Three lower bounds compared for a linear-plus-quadratic potential in three dimensions

(a) A particle in three dimensions has H = −∇² + V with V = r² − 2r (ħ²/2m = 1). E₀ is its lowest energy. Bound E₀ by a solvable potential, by a factorization and by Temple's inequality.
(b) As in (a), with V = 4r² − 2r.

Bounds are rounded outwards (lower ones down, upper ones up), and energy variances are rounded up. Gaps, percentages and ratios of misses come from the rounded numbers as printed.

(a) The ground state has no node, so work among radial states. Here ∇²ψ = ψ″ + 2ψ′/r, with weight r².

The harmonic potential V₀ = 9r²/25 has levels eₙ = (3/5)(4n + 3). Since
  V − V₀ + 25/16 = 16r²/25 − 2r + 25/16 = (16/25)(r − 25/16)² ≥ 0
min–max gives E₀ ≥ 9/5 − 25/16 = 19/80.

For real W(r), integrating ‖ψ′ + Wψ‖² by parts gives H = A†A + U, with A = d/dr + W and U = V + div W − W², where div W = W′ + 2W/r (it is enough to treat ψ that vanish near r = 0). As A†A ≥ 0, E₀ ≥ inf U, and a number lies under U if the difference can be written with no negative term. With W = kr + b + a/r, U = (1 − k²)r² − (2bk + 2)r − 2ak − b² + 3k + (2b − 2ab)/r + (a − a²)/r², and inf U is largest near a = 0.195, b = −0.533 and k = 0.869. For W = 9r/10 − 3/5 + 1/(4r),
  div W = 27/10 − 6/(5r) + 1/(4r²) and W² = 81r²/100 − 27r/25 + 81/100 − 3/(10r) + 1/(16r²)
  U = 19r²/100 − 23r/25 + 189/100 − 9/(10r) + 3/(16r²)
  r²(U − 2/5) = 19r⁴/100 − 23r³/25 + 149r²/100 − 9r/10 + 3/16 = (r − 1/2)²[(19/100)(r − 73/38)² + 87/8360] + (1/1100)(r − 13/4)² ≥ 0
so E₀ ≥ 2/5 = 0.4.

Let E₁ be the next level in this sector. The harmonic potential V₀ = 4r²/9 has levels eₙ = (2/3)(4n + 3). Since
  V − V₀ + 9/5 = 5r²/9 − 2r + 9/5 = (5/9)(r − 9/5)² ≥ 0
min–max gives E₁ ≥ 14/3 − 9/5 = 43/15 > 11/4. If E₁ ≥ ρ, then (H − E₀)(H − ρ) ≥ 0, so a state of mean energy η < ρ and variance σ² gives Temple's bounds η − σ²/(ρ − η) ≤ E₀ ≤ η.

For ψ = (1 + 3r/2)φ with φ = e^(−3r/2), (H − 1)ψ = (3r³/2 − 2r² − 55r/8 + 23/4)φ. Averaging over the normalized φ², ⟨rⁿ⁺¹⟩/⟨rⁿ⟩ = (n + 3)/3, so ⟨r⟩ = 1, ⟨r²⟩ = 4/3, ⟨r³⟩ = 20/9, ⟨r⁴⟩ = 40/9, ⟨r⁵⟩ = 280/27 and ⟨r⁶⟩ = 2240/81. Then
  ‖ψ‖² = ⟨9r²/4 + 3r + 1⟩ = 3 + 3 + 1 = 7
  (ψ, (H − 1)ψ) = ⟨9r⁴/4 − 3r³/2 − 197r²/16 + 7r/4 + 23/4⟩ = 10 − 10/3 − 197/12 + 7/4 + 23/4 = −9/4
  ‖(H − 1)ψ‖² = ⟨9r⁶/4 − 6r⁵ − 133r⁴/8 + 179r³/4 + 1553r²/64 − 1265r/16 + 529/16⟩ = 560/9 − 560/9 − 665/9 + 895/9 + 1553/48 − 1265/16 + 529/16 = 1715/144
so η = 1 + (−9/4)/7 = 19/28 and σ² = (1715/144)/7 − (9/28)² = 2819/1764. Thus E₀ ≥ 19/28 − (2819/1764)/(11/4 − 19/28) = −97/1044 > −0.093.

So 0.400 ≤ E₀ ≤ 0.679, a gap of 19% of the zero-point energy (1.47). Numerically (uncertified) E₀ ≈ 0.4685. On the same scale the lower bounds 0.237, 0.400 and −0.093 miss it by 16%, 4.7% and 38%, and the upper by 14%. Here the factorization comes 0.2315/0.0685 ≈ 3.4 times closer than the solvable potential.

(b) The harmonic potential V₀ = 25r²/9 has levels eₙ = (5/3)(4n + 3). Since
  V − V₀ + 9/11 = 11r²/9 − 2r + 9/11 = (11/9)(r − 9/11)² ≥ 0
min–max gives E₀ ≥ 5 − 9/11 = 46/11.

With W = kr + b + a/r, U = (4 − k²)r² − (2bk + 2)r − 2ak − b² + 3k + (2b − 2ab)/r + (a − a²)/r², and inf U is largest near a = 0.0423, b = −0.193 and k = 1.87. For W = 47r/25 − 19/100 + 1/(25r),
  div W = 141/25 − 19/(50r) + 1/(25r²) and W² = 2209r²/625 − 893r/1250 + 373/2000 − 19/(1250r) + 1/(625r²)
  U = 291r²/625 − 1607r/1250 + 10907/2000 − 228/(625r) + 24/(625r²)
  r²(U − 43/10) = 291r⁴/625 − 1607r³/1250 + 2307r²/2000 − 228r/625 + 24/625 = (r − 1/4)²[(291/625)(r − 329/291)² + 2081/727500] + 41/40000 ≥ 0
so E₀ ≥ 43/10 = 4.3.

The harmonic potential V₀ = 49r²/16 has levels eₙ = (7/4)(4n + 3). Since
  V − V₀ + 9/8 = 15r²/16 − 2r + 9/8 = (8/9)(r − 9/8)² + 7r²/144 ≥ 0
min–max gives E₁ ≥ 49/4 − 9/8 = 89/8.

For ψ = (1 + 5r/2)φ with φ = e^(−5r/2), (H − 5)ψ = (10r³ − r² − 241r/8 + 55/4)φ. Averaging over the normalized φ², ⟨rⁿ⁺¹⟩/⟨rⁿ⟩ = (n + 3)/5, so ⟨r⟩ = 3/5, ⟨r²⟩ = 12/25, ⟨r³⟩ = 12/25, ⟨r⁴⟩ = 72/125, ⟨r⁵⟩ = 504/625 and ⟨r⁶⟩ = 4032/3125. Then
  ‖ψ‖² = ⟨25r²/4 + 5r + 1⟩ = 3 + 3 + 1 = 7
  (ψ, (H − 5)ψ) = ⟨25r⁴ + 15r³/2 − 1221r²/16 + 17r/4 + 55/4⟩ = 72/5 + 18/5 − 3663/100 + 51/20 + 55/4 = −233/100
  ‖(H − 5)ψ‖² = ⟨100r⁶ − 20r⁵ − 1203r⁴/2 + 1341r³/4 + 56321r²/64 − 13255r/16 + 3025/16⟩ = 16128/125 − 2016/125 − 43308/125 + 4023/25 + 168963/400 − 7953/16 + 3025/16 = 83519/2000
so η = 5 + (−233/100)/7 = 3267/700 and σ² = (83519/2000)/7 − (233/700)² < 5.86. Thus E₀ ≥ 3267/700 − 5.86/(89/8 − 3267/700) > 3.75.

So 4.30 ≤ E₀ ≤ 4.67, a gap of 8.0% of the zero-point energy (4.60). Numerically (uncertified) E₀ ≈ 4.345. On the same scale the lower bounds 4.18, 4.30 and 3.75 miss it by 3.6%, 0.98% and 13%, and the upper by 7.1%. Here the factorization comes 0.165/0.045 ≈ 3.7 times closer than the solvable potential.